A moment bootstrap for the t–J model on the simple cubic lattice at n = 1/3

Spin-½ electrons move on an infinite three-dimensional lattice, and the operators c are projected so that no site is doubly occupied. The bond vectors, in the lattice basis, are (1,0,0), (0,1,0), (0,0,1). Each site has six bonds.

  H = Σ_bonds [−t T_ij + J(S_i·S_j − (1/4) n_i n_j)],

with T_ij = Σ_σ (c†_iσ c_jσ + h.c.), n_i = n_i↑ + n_i↓ and S_i the spin at i. Here t = 1 and J = 0.2. There are n = 1/3 electrons per site, and e is the ground-state energy per site. Which families of operators raise the lower bound on e most?

Bounds on e are rounded outwards (lower ones down, upper ones up), and a tiny safety margin can shift even round values. Gaps and percentages come from the rounded bounds.

For any operators O_a, the matrix ⟨O_a† O_b⟩ is positive semidefinite. The expectation values (moments) of a ground state averaged over the symmetries of H obey this. So the least energy of all symmetric moments that do, and that have the given density, is a lower bound, which a sum of squares certifies. Sites are named by position, so 100 is the site at (1,0,0). The equation of motion
  [c↑(111), H] = −[c↑(011) + c↑(101) + c↑(110) + c↑(112) + c↑(121) + c↑(211)] − 0.05 [n(011) + n(101) + n(110) + n(112) + n(121) + n(211)] c↑(111) + 0.1([S(011) + S(101) + S(110) + S(112) + S(121) + S(211)]·σ c(111))↑ + 0.5 n(111) [c↑(011) + c↑(101) + c↑(110) + c↑(112) + c↑(121) + c↑(211)] − (S(111)·σ [c(011) + c(101) + c(110) + c(112) + c(121) + c(211)])↑
suggests which O to try, with σ the Pauli matrices.

Positive density matrices on single bonds, kept throughout, give e ≥ −2.0001. At that optimum the amplitudes g = ⟨c†_i↑ c_j↑⟩ around a site have Σg² = 6 × 0.167² ≈ 0.167, above Pauli's limit ⟨n↑⟩(1 − ⟨n↑⟩) = 0.167 × 0.833 ≈ 0.139. Operators are taken from windows: those of radius 0 to 2, counted in bonds, around the sites 000 001 010 hold 3, 16 and 47 sites. Taking as O every c_i and c†_i in the largest window gives −1.3120. That optimum has Σg² = 6 × 0.103² ≈ 0.064. The site is empty, spin up or spin down with probabilities 0.667, 0.1665 and 0.1665, and Cauchy–Schwarz limits Σg² to 0.667 × 0.1665 ≈ 0.111. With windows of radius 0, 1 and 2 this bound is −2.0001, −1.4032 and −1.3120.

Upper bounds come from trial states. Uncorrelated sites, filled at random, have energy −1/60. A Fermi sea with one fixed spin direction on each site (a net spin of 0.17 per site) gives e ≤ −0.9044. Separate rods holding 2/3 of the bonds, in matrix-product states of bond dimension 50, give e ≤ −0.8181. A gap is the distance from a lower bound to −0.9044, relative to the energy −1/60 + 0.9044 ≈ 0.8877 gained over the uncorrelated sites.

Each round now tries every remaining family and keeps the best. One-site operators fill the window of radius 2, and the others that of radius 1, which has 22 bonds. Here a pair i, j is a bond; l is two bonds from i; ñ_i = n_i − 2/3. Adjoints and all spin components are included. The 5-site ρ is the density matrix of the sites 000 001 010 011 100. Trials above a size limit were skipped. Each entry is the rise of the rounded lower bound, in percent of the distance 0.4076 from −1.3120 to the upper bound, and 0 stands for anything under 0.05.
family | new moments at first | round 1 | round 2 | round 3
{n_i, S_i, c†_i c_j} | 139 | 2.6 | 1.1 | 0.8
c_i c_j | 32 | 0 | 0 | 0
ñ_i c_j | 86 | 13.6 | 1.5 | 1.3
S_i c_j | 129 | 36.8 | kept | kept
S_i S_j | 45 | 0 | 0 | 0
c†_i c_l | 195 | 0 | 0 | 0
ñ_i c_l | 245 | 1.2 | 0 | not tried
S_i c_l | 398 | 3.9 | 1.8 | kept
5-site ρ | 240 | 8.9 | 0.3 | 0.4
Most of what ñ_i c_j offered in round 1 is also supplied by S_i c_j. Most of what 5-site ρ offered in round 1 is also supplied by S_i c_j.

In the ladder each row adds to those above it. The last columns are some uncertified means at one optimum. Sums and limits use their unrounded values.
added | moments | largest matrix | seconds for this solve alone | lower bound | gap | T_ij | S_i·S_j | n_i n_j | Σg² | its Cauchy–Schwarz limit
bonds only | 4 | 2 | <0.1 | −2.0001 | 123% | 0.667 | 0.000 | 0.000 | 0.167 | 0.111
c_i | 24 | 47 | <0.1 | −1.3120 | 46% | 0.412 | −0.096 | 0.127 | 0.064 | 0.111
S_i c_j | 153 | 91 | 0.4 | −1.1620 | 29% | 0.378 | −0.015 | 0.116 | 0.054 | 0.111
S_i c_l | 786 | 183 | 13 | −1.1547 | 28% | 0.376 | −0.015 | 0.114 | 0.053 | 0.111
ñ_i c_j | 1058 | 227 | 20 | −1.1496 | 28% | 0.376 | −0.015 | 0.081 | 0.053 | 0.111

From the bound −1.1496 after round 3, leaving out c_i costs 0.3110; S_i c_j costs 0.1001; S_i c_l costs 0.0061; ñ_i c_j costs 0.0051.

The gap 0.2452 of the best bound splits among the terms of H by the difference of their uncertified means:
term | coefficient per site | mean in the bound | in the best trial state | part of the gap
T_ij | −3 | 0.3762 | 0.3015 | 0.224
S_i·S_j | 0.6 | −0.0148 | 0.0221 | 0.022
n_i n_j | −0.15 | 0.0813 | 0.0884 | −0.001

Result: −1.1496 ≤ e ≤ −0.9044, a gap of 28%.